Ground-state phase diagram of the hard-core lattice gas on the triangular bilayer

The infinite triangular bilayer consists of the integer points (x, y, z) with z = 0 or 1, with metric R² = x² + xy + y² + z². Each site has an occupation n = 0 or 1, and H = Σ V nᵢnⱼ − Σ μ nᵢ, counting each pair once, with couplings labelled by symmetry class. No two particles may form a pair of class 1 or 1′.

class | R² | example | pairs per site
1 | 1 | (0,0,0) to (1,0,0), Δz = 0 | 3
1′ | 1 | (0,0,0) to (0,0,1), Δz = ±1 | 1/2
2 | 2 | (0,0,0) to (1,0,1) | 3
4 | 4 | (0,0,0) to (2,0,0), Δz = 0 | 3

Bound the ground-state energy per site, E₀, for all real V₂, V₄ and μ.

With spatial averages θ = ⟨n⟩ and P = ⟨nᵢnⱼ⟩, the energy per site is E = −μθ + 3V₂P₂ + 3V₄P₄. An inequality that holds in every state of a small cluster can be averaged over all the cluster's symmetry images. That makes it a linear constraint on these moments in any configuration, periodic or not. Below, a, b, c, … are the values on a cluster's sites, in order, and brackets give the classes of their pairs.

On the pair a (0,0,0), b (2,0,0) [in class 4], L₁ = ⟨b(1−a)⟩ = θ − P₄ ≥ 0.
On the 6-site cluster a (0,0,0), b (1,0,0), c (0,1,0), d (0,0,1), e (1,0,1), f (0,1,1) [ab, ac, ad, bc, be, cf, de, df, ef excluded; ae, af, bd, bf, cd, ce in class 2], the integer N = a+b+c+d+e+f has ⟨N⟩ = 6θ and ⟨N²⟩ = 6θ + 12P₂, so (N−1)(N−2) ≥ 0 gives L₂ = 1 − 6θ + 6P₂ ≥ 0.
On a (0,0,0), b (1,0,0), c (2,0,0), d (0,1,0), e (1,1,0), f (1,0,1), g (0,1,1), add these lines, whose means follow the arrows:
  a + f + g → 3θ
  −(af + ag + bg + df + ef + eg) → −6P₂
  −ac → −P₄
Over 24 allowed states the least sum is 0, so L₃ = 3θ − 6P₂ − P₄ ≥ 0.
On a (0,0,0), b (1,0,0), c (2,0,0), d (0,1,0), e (1,1,0), f (0,0,1), g (1,0,1), k (0,1,1), l (1,1,1), add:
  c − (b + d + e + f + g + k + l) → −6θ
  2ak + bf + bk + bl + cg + cl + df + dg + dl + eg + ek → 12P₂
  −2ac → −2P₄
  fl − cd → 0, in a further class 3, with R² = 3
  ef − ck → 0, in a further class 4′, with R² = 4
Over 42 allowed states the least sum is −1, so L₄ = 1 − 6θ + 12P₂ − 2P₄ ≥ 0.

These, with the obvious P₂ ≥ 0 and P₄ ≥ 0, enclose a polytope with 5 vertices. As E is linear, its least value at a vertex bounds E₀ from below.

vertex | k with Lₖ = 0 | θ | P₂ | P₄ | E
I | 1, 3 | 0 | 0 | 0 | 0
II | 2, 3 | 1/3 | 1/6 | 0 | (3V₂ − 2μ)/6
III | 2, 4 | 1/6 | 0 | 0 | −μ/6
IV | 1, 2, 3, 4 | 1/4 | 1/12 | 1/4 | (V₂ + 3V₄ − μ)/4
V | 1, 4 | 1/8 | 0 | 1/8 | (3V₄ − μ)/8

Periodic structures realize these:
I: the empty lattice.
II: particles only where x − y + z ≡ 0 mod 3 (6-site cell).
III: particles only at (0,0,0), with periods (1,1,0), (−1,2,0) (6-site cell).
IV: particles only at (0,0,0), (1,1,1), with periods (2,0,0), (0,2,0) (8-site cell).
V: particles only at (0,0,0), with periods (2,0,0), (0,2,0) (8-site cell).

As all 5 are realized, the bound is always exact. A realized vertex is a ground state wherever no adjacent vertex (in brackets) is lower:
I: 3V₂ ≥ 2μ (II), μ ≤ 0 (III), V₂ + 3V₄ ≥ μ (IV), 3V₄ ≥ μ (V).
II: 2μ ≥ 3V₂ (I), μ ≥ 3V₂ (III), 9V₄ + μ ≥ 3V₂ (IV).
III: μ ≥ 0 (I), 3V₂ ≥ μ (II), 3V₂ + 9V₄ ≥ μ (IV), 9V₄ + μ ≥ 0 (V).
IV: μ ≥ V₂ + 3V₄ (I), 3V₂ ≥ 9V₄ + μ (II), μ ≥ 3V₂ + 9V₄ (III), μ ≥ 2V₂ + 3V₄ (V).
V: μ ≥ 3V₄ (I), 9V₄ + μ ≤ 0 (III), 2V₂ + 3V₄ ≥ μ (IV).

The last table starts from the box in which each moment has its own range, and admits the Lₖ by cluster size. It counts the region's vertices and those that a structure realizes. The searches whose results were kept took 0.3 s, with candidate clusters and inequalities already listed.

inequalities | vertices | realized | relative volume
none | 8 | 1 | 691
up to 2 sites | 6 | 1 | 346
up to 6 sites | 8 | 2 | 172
up to 7 sites | 5 | 4 | 1.07
up to 9 sites | 5 | 5 | 1.00